The occupation of 15a′ in trimethylamine N-oxide from density matrices under an energy cap

Trimethylamine N-oxide, C₃H₉NO, has the SMILES C[N+](C)(C)[O-], whose order numbers its heavy atoms. The conformer taken has these (x, y, z) in Å and their images under x → −x: C1 (1.23, −0.11, −0.71), N2 (0, 0.39, 0), C4 (0, −0.11, 1.42), O5 (0, 1.75, 0), H on C1 (1.27, −1.21, −0.73), H on C1 (2.08, 0.30, −0.18), H on C1 (1.20, 0.30, −1.72), H on C4 (0.89, 0.30, 1.89), H on C4 (0, −1.21, 1.47). Ĥ is the Coulomb Hamiltonian of 6 electrons (36 more are frozen) in 7 orbitals: 13a′² 14a′² 7a″² of Hartree–Fock (RHF) in cc-pVDZ, and the span of their 4 most occupied MP2 natural virtuals. Its rounded integrals define a finite-basis problem, not the continuum one. Energies are in mEh, with totals counted from E(RHF) = −248.063 Eh. The Fock levels are 13a′ −509 (40% on O5), 14a′ −353, 7a″ −353, 15a′ 706 (60% on O5), 16a′ 1100, 8a″ 1100 and 17a′ 1447. Percentages are uncertified weights of orbitals on atoms and, below, of vectors in excitations i → a of the RHF determinant (only the largest are listed).

ψ is the lowest of 260 ¹A′ states (in Cs), and A is the occupation of 15a′, the number of electrons in that orbital. Operators are projected on these states. Enclose ⟨A⟩ in ψ by semidefinite programs over the 365 elements of the one- and two-electron density matrices, given the electron number N, the spin S and an upper bound U on the energy. Bounds are rounded outwards. Widths are taken from the printed bounds; other table entries, intermediate steps and diagnostics use unrounded values.

The one-electron matrix of A has the rounded eigenvalues 0 (×6), 1. Filling the unrounded ones from either end with 3 pairs gives A₋ = 0 ≤ A ≤ A₊ = 2. Every state has ⟨O†O⟩ ≥ 0 for O ~ aa (D), a†a† (Q) and a†a (G), and ⟨O†O + OO†⟩ ≥ 0 for aaa (T1) and a†aa (T2). For O ~ a†a that keep its spin and spatial symmetry, the eigenstate ψ also obeys 11 Brillouin equations ⟨[Ĥ, O]⟩ = 0 (B) and, being the lowest, stability, ⟨[O†, [Ĥ, O]]⟩ ≥ 0 (St). So ⟨A⟩ lies between the extremes of A over all density matrices that pass these tests and have ⟨Ĥ⟩ ≤ U; no gap is needed. With U = −66.67, from full CI, verified dual solutions give these intervals, whose widths are in units of 0.0177, the distance from RHF's 0 to the uncertified true 0.0177:
conditions | largest block | seconds | energy ≥ | ⟨A⟩ | width
D and occupations ≤ 2 | 18 | 0.21 | −675 | [A₋, 1.46] | 82
DQ | 18 | 0.24 | −402 | [A₋, 0.70] | 40
DQG | 29 | 0.51 | −69.0 | [0.008, 0.034] | 1.5
DQG + B | 29 | 0.51 | −69.0 | [0.008, 0.034] | 1.5
DQG + T1 + T2 | 185 | 11 | −66.80 | [0.0150, 0.0207] | 0.32
DQG + T1 + T2 + B | 185 | 11 | −66.80 | [0.0151, 0.0206] | 0.31

B removes under 3% of the DQG width. It cannot raise the energy bound, since the relaxed set is closed under orbital rotations. T1 and T2 take the distance from that bound to U from 2.33 to 0.13, for which a square-root law predicts a width of 0.026×√(0.13/2.33) ≈ 0.0061; it is 0.0057. Keeping occupations between 0 and 2, DQG + B gives [0.003, 0.065] without D, [0.006, 0.047] without Q and [A₋, 0.69] without G.

On states of this N and S, with the squares O†O sorted by O's spin, the DQG certificates read, with rounded multipliers, A − 0.008 ⪰ 0.00165(U − Ĥ) + squares, whose mean in ψ includes 50% from singlet G, 19% from triplet G and 14% from singlet D; and 0.034 − A ⪰ 0.00391(U − Ĥ) + squares, whose mean in ψ includes 40% from singlet G, 16% from singlet D and 14% from triplet D. DQG's extreme one-electron density matrices (uncertified) differ most in:
element | of A | at the minimum | in ψ | at the maximum
13a′–15a′ | 0 | 0.014 | 0.028 | 0.040
15a′ | 1 | 0.009 | 0.018 | 0.033
13a′ | 0 | 1.990 | 1.982 | 1.973
14a′–16a′ | 0 | 0.006 | 0.010 | 0.012
The minimum has |⟨[Ĥ, O]⟩| = 17 for the rotation of 13a′ into 15a′, and a violated doublet T2 condition, led by a†(7a″) a(13a′) a(15a′). The maximum has |⟨[Ĥ, O]⟩| = 20 for the rotation of 13a′ into 15a′, and a violated doublet T2 condition, led by a†(13a′) a(15a′) a(13a′).

Looser caps give these intervals, beside the extremes over genuine states under the same cap:
cap U | all ¹A′ states (uncertified) | DQG | DQG + B | DQG + B + St
none | – | [A₋, A₊] | [A₋, A₊] | [A₋, 2.00]
0 (RHF) | [0.00, 0.17] | [A₋, 0.18] | [A₋, 0.18] | [A₋, 0.18]
−64.7 (CISD) | [0.009, 0.031] | [0.006, 0.041] | [0.006, 0.041] | [0.006, 0.041]
−66.67 (full CI) | [0.0168, 0.0185] | [0.008, 0.034] | [0.008, 0.034] | [0.008, 0.034]